Entropy of a five-state model with exclusions up to second neighbours on the square lattice

Each site of the infinite square lattice is in one of the states a, b, c, d, e. Horizontal, vertical and diagonal neighbours may not form the pairs ae, be, cd, dd or ee, in either order. All allowed configurations have weight 1. Bound κ = lim Z^(1/N), where Z sums these weights on a rectangle of N sites with free boundaries. The entropy per site is ln κ.

Bounds are rounded outwards (lower ones down, upper ones up), and the gaps between them come from the printed numbers.

Let λₙ and μₙ be the growth factors of Z per row on an open strip and on a cylinder, with rows of n sites. Building Z column by column instead uses a matrix S that is symmetric, because the weights are mirror symmetric. Rayleigh's principle for S, with half of a strip as trial vector, gives κ^(n−m) ≥ λₙ/λₘ for odd m < n, and tr Sⁿ gives κⁿ ≤ μₙ for even n (Calkin–Wilf).

Each growth factor is the top eigenvalue of a transfer matrix T. Rows equivalent under spatial symmetry or exchanging a with b form one class, as do those joined by a slash, which continue alike. Entry (i, j) sums the weights of all rows of class j that can follow one of class i. Rows that are forbidden, or that nothing can follow, are left out.

Strip of 1, on a, c, d, e: T = [2 1 1 0; 2 1 0 1; 2 0 0 1; 0 1 1 0] has the characteristic factor x⁴ − 3x³ − 4x² + 7x − 2, so λ₁ ≈ 3.6133.
Strip of 2, on aa/ab, ac, ad, cc, ce: T = [4 4 4 1 0; 4 4 0 1 0; 4 0 0 0 0; 4 4 0 1 2; 0 0 0 1 0] maps (12, 10, 5, 10, 1) to (118, 98, 48, 100, 10), so 48/5 ≤ λ₂ ≤ 10. Numerically, λ₂ ≈ 9.8174. Closing it changes nothing, so μ₂ = λ₂.
Strip of 3, on aaa/aab/aba, aac/abc, aad/abd, aca/acb/cac, acc, ace, ada/adb/dad, cad, ccc, cce, cec/ece: T = [8 8 8 6 4 0 6 4 1 0 0; 8 8 4 6 4 0 0 2 1 0 0; 8 4 4 0 0 0 0 0 0 0 0; 8 8 0 6 4 0 0 0 1 0 0; 8 8 0 6 4 2 0 0 1 1 0; 0 0 0 0 2 0 0 0 1 0 0; 8 0 0 0 0 0 0 0 0 0 0; 8 4 0 0 0 0 0 0 0 0 0; 8 8 0 6 4 4 0 0 1 2 2; 0 0 0 0 2 0 0 0 1 1 0; 0 0 0 0 0 0 0 0 1 0 0] maps (37, 32, 16, 29, 29, 3, 10, 14, 30, 3, 1) to (1116, 964, 488, 872, 881, 88, 296, 424, 892, 91, 30), so 88/3 ≤ λ₃ ≤ 488/16. Numerically, λ₃ ≈ 30.163.
Cylinder of 3, on aaa/aab, aac/abc/acc, aad/abd, ccc, cce: T = [8 18 12 1 0; 8 18 0 1 0; 8 0 0 0 0; 8 18 0 1 3; 0 0 0 1 0] maps (32, 28, 9, 28, 1) to (896, 788, 256, 791, 28), so 896/32 ≤ μ₃ ≤ 256/9. Numerically, μ₃ ≈ 28.110.
Cylinder of 4, on aaaa/aaab/aabb/abab, aaac/aabc/abac, aaad/aabd/abad, aacc/abcc/acac/acbc, acad/acbd, accc, acec, adad/adbd, cccc, ccce, cece: T = [16 32 32 24 16 8 0 8 1 0 0; 16 32 8 24 4 8 0 0 1 0 0; 16 8 8 0 0 0 0 0 0 0 0; 16 32 0 24 0 8 0 0 1 0 0; 16 8 0 0 0 0 0 0 0 0 0; 16 32 0 24 0 8 2 0 1 1 0; 0 0 0 0 0 2 0 0 1 0 0; 16 0 0 0 0 0 0 0 0 0 0; 16 32 0 24 0 8 8 0 1 4 2; 0 0 0 0 0 2 0 0 1 1 0; 0 0 0 0 0 0 0 0 1 0 0] maps (103, 89, 30, 85, 27, 85, 3, 19, 85, 3, 1) to (8845, 7649, 2600, 7301, 2360, 7310, 255, 1648, 7339, 258, 85), so 255/3 ≤ μ₄ ≤ 2360/27. Numerically, μ₄ ≈ 85.981.

Each eigenvalue lies between a Rayleigh quotient and the largest ratio (Tv)ᵢ/vᵢ of a positive vector (Collatz–Wielandt), and what follows uses those enclosures unrounded, or the exact values. The table takes the best m, and gives the least gap so far in ln κ over the entropy, Δ ≈ 1.11 per site. The time at n = 5 includes finding μ₅.
n | m | κ ≥ | κ ≤ | gap/Δ | time
2 | 1 | 2.7170 | 3.1333 | 13% | <0.01 s
3 | 1 | 2.8892 | – | 7.3% | <0.01 s
4 | 3 | 3.0281 | 3.0451 | 0.50% | 0.01 s
5 | 3 | 3.0366 | – | 0.25% | 0.04 s
6 | 5 | 3.0415 | 3.0429 | 0.041% | 0.3 s
7 | 5 | 3.04224 | – | 0.020% | 0.4 s
8 | 7 | 3.042629 | 3.042725 | 0.0028% | 13 s

Parity matters here: λ₃/λ₂ = 3.072 exceeds κ and μ₃^(1/3) = 3.0406 is below κ. The trial vector may also weight the states a, b, c, d, e along each side of the strip: (3, 3, 3, 1, 0) lifts √(λ₃/λ₁) from 2.8892 to 3.0409, and (3, 3, 3, 1, 0) lifts √(λ₅/λ₃) from 3.03664 to 3.04259.

Altogether 1.112721 ≤ ln κ ≤ 1.112754. With activities exp(∓0.02) for state c, μ₈ gives κ ≤ 3.025284 and κ ≤ 3.060659. By convexity, with κ ≥ 3.042629, its share ρ of the sites obeys 0.2858 ≤ ρ ≤ 0.2955.